Bose–Bose mixture on the ABAB chain at filling 3/4 + 1/4

Each site of the infinite ABAB chain (sites of two types alternate) holds any number of bosons a and b, with n = n_a + n_b. An A site (1/2 of all) has 2 neighbours, and a B site has 2 neighbours.
H = −Σ_⟨ij⟩ K_ij + Σ u_i, with K_ij = a_i†a_j + b_i†b_j + h.c. and u = 2n_a(n_a − 1) + 2n_b(n_b − 1) − n_a n_b, to which B sites add n.
Bound e, the lowest energy per site at mean density ⟨n_a⟩ = 3/4 and ⟨n_b⟩ = 1/4.

Bounds and percentage ranges are rounded outwards (lower ends down, upper ends up). Gaps and other percentages come from the printed numbers.

Anderson's bound writes H as a sum of overlapping cluster Hamiltonians h, each at least its lowest level. A chemical potential handles the density: replacing u by v = u + 0.44n_a + 2.12n_b shifts e by 0.86. Each h conserves N = Σ n, so small N can be diagonalized (levels at or near the minimum are rounded down, to certified floors). For the tail of large N, h is bounded by a sum of one-site floors, since ±K_ij ≤ n_i + n_j, and minimizing over the composition gives u ≥ ¾n² − 2n before the shift on B. Of the coefficients of n_a and n_b, the lower is used for n.
A bond, from A to B, has h = −K₁₂ + ½v₁ + ½v₂. On |0, a²b⟩, |b, a²⟩, |a, ab⟩, |ab, a⟩, |a², b⟩, |a²b, 0⟩ it is [4, −1, −√2, 0, 0, 0; −1, 9/2, 0, −√2, 0, 0; −√2, 0, 2, −1, −√2, 0; 0, −√2, −1, 3/2, 0, −√2; 0, 0, −√2, 0, 4, −1; 0, 0, 0, −√2, −1, 5/2]. For N = 0…7 the lowest levels, with their (N_a, N_b), are 0, −0.561 (1, 0), −0.563 (1, 1), −0.5639 (2, 1), 0.023 (2, 2), 0.753 (3, 2), 2.072 (3, 3), 3.512 (4, 3). For whole n the floor is 0.375n² − 1.78n ≥ 1.4n − 6.72 on A and 0.375n² − 1.28n ≥ 1.4n − 4.72 on B, so h ≥ 1.4N − 11.44, which is at least −0.24 from N = 8 on. So e ≥ −0.86 − 0.5639 ≥ −1.424.

For the star of bonds around a B site, let h be u + 2.27n_b at the centre, plus the mean of u + 2.27n_b − 2K over its 2 neighbours. For N = 0…7 the lowest levels, with their (N_a, N_b), are 0, −1 (1, 0), −1.471 (2, 0), −1.47 (2, 1), −1.4727 (3, 1), −1.208 (3, 2), −0.57 (4, 2), 0.255 (4, 3), and none is below 1.419 from there to N = 13. For whole n the floor is 0.75n² − 3n ≥ 2.2n − 8.85 on the centre and 0.375n² − 2n ≥ 2.2n − 11.7 on each of 2 tips, so h ≥ 2.2N − 32.25, which is at least −1.45 from N = 14 on. The stars add up to H with u replaced by u + 2.27n_b, so e ≥ −0.5675 + 1/2 × (−1.4727) ≥ −1.304.

Trial states bound e from above. The best Gutzwiller product of one-site states that was found has probabilities P(0), P(1), … ≈ 0.197, 0.477, 0.265, 0.056, 0.005, <0.001, … with |⟨a⟩| = 0.82 and |⟨b⟩| = 0.53 on A, and 0.380, 0.457, 0.142, 0.020, 0.001, <0.001, … with |⟨a⟩| = 0.74 and |⟨b⟩| = 0.41 on B. From its unrounded amplitudes, on-site energy 0.6233 and hopping −1.6532 give e ≤ −1.029. Products of clusters of 2 sites, holding 1/2 of the bonds, give −1.077. Matrix-product states of bond dimension 2, 4 and 8 give −1.131, −1.167 and −1.177.

In the table, a cluster's bonds first have equal weights within a class, each with its share of its ends. Then each u, n_a, n_b and bond gets its own weight. The chemical potential is optimized for every entry. Sectors up to the listed N are certified one by one, on symmetric states, which hold the lowest level by Perron–Frobenius. An asterisk means that the tail's floor is reached, so a higher N could do better. Gaps from the reweighted bounds to −1.177 are relative to T = 1.70, the size of the hopping energy in the matrix-product state.
clusters | sites | N ≤ | states in the largest sector | e ≥ (equal) | e ≥ (reweighted) | gap | seconds
bonds | 2 | 18 | 100 | −1.423 | −1.423 | 14% | 1
stars | 3, 3 | 16 | 1025 | −1.320 | −1.304 | 7.5% | 10
4 consecutive sites | 4 | 16 | 27225 | −1.295* | −1.284* | 6.3% | 37

For the 4 consecutive sites, leaving the weights of n, of u or of the bonds unoptimized gives −1.292, −1.291 or −1.290. With all weights free, also making equivalent sites agree on every P(n) up to n = 4 gives −1.281. Thus −1.281 ≤ e ≤ −1.177, and the Gutzwiller bound is too high by 8.7% to 15% of T.

With the hopping scaled by s, using reweighted bonds:
s | e ≥ | Gutzwiller e ≤
1/4 | −0.176 | −0.074
1/2 | −0.539 | −0.299
3/4 | −0.967 | −0.635
5/4 | −1.893 | −1.455
3/2 | −2.372 | −1.900
2 | −3.345 | −2.821
As e is concave in s, the true hopping energy at s = 1 is at least (−3.345 + 1.177)/1 = −2.168 and at most (−1.177 + 0.176)/0.75 < −1.334.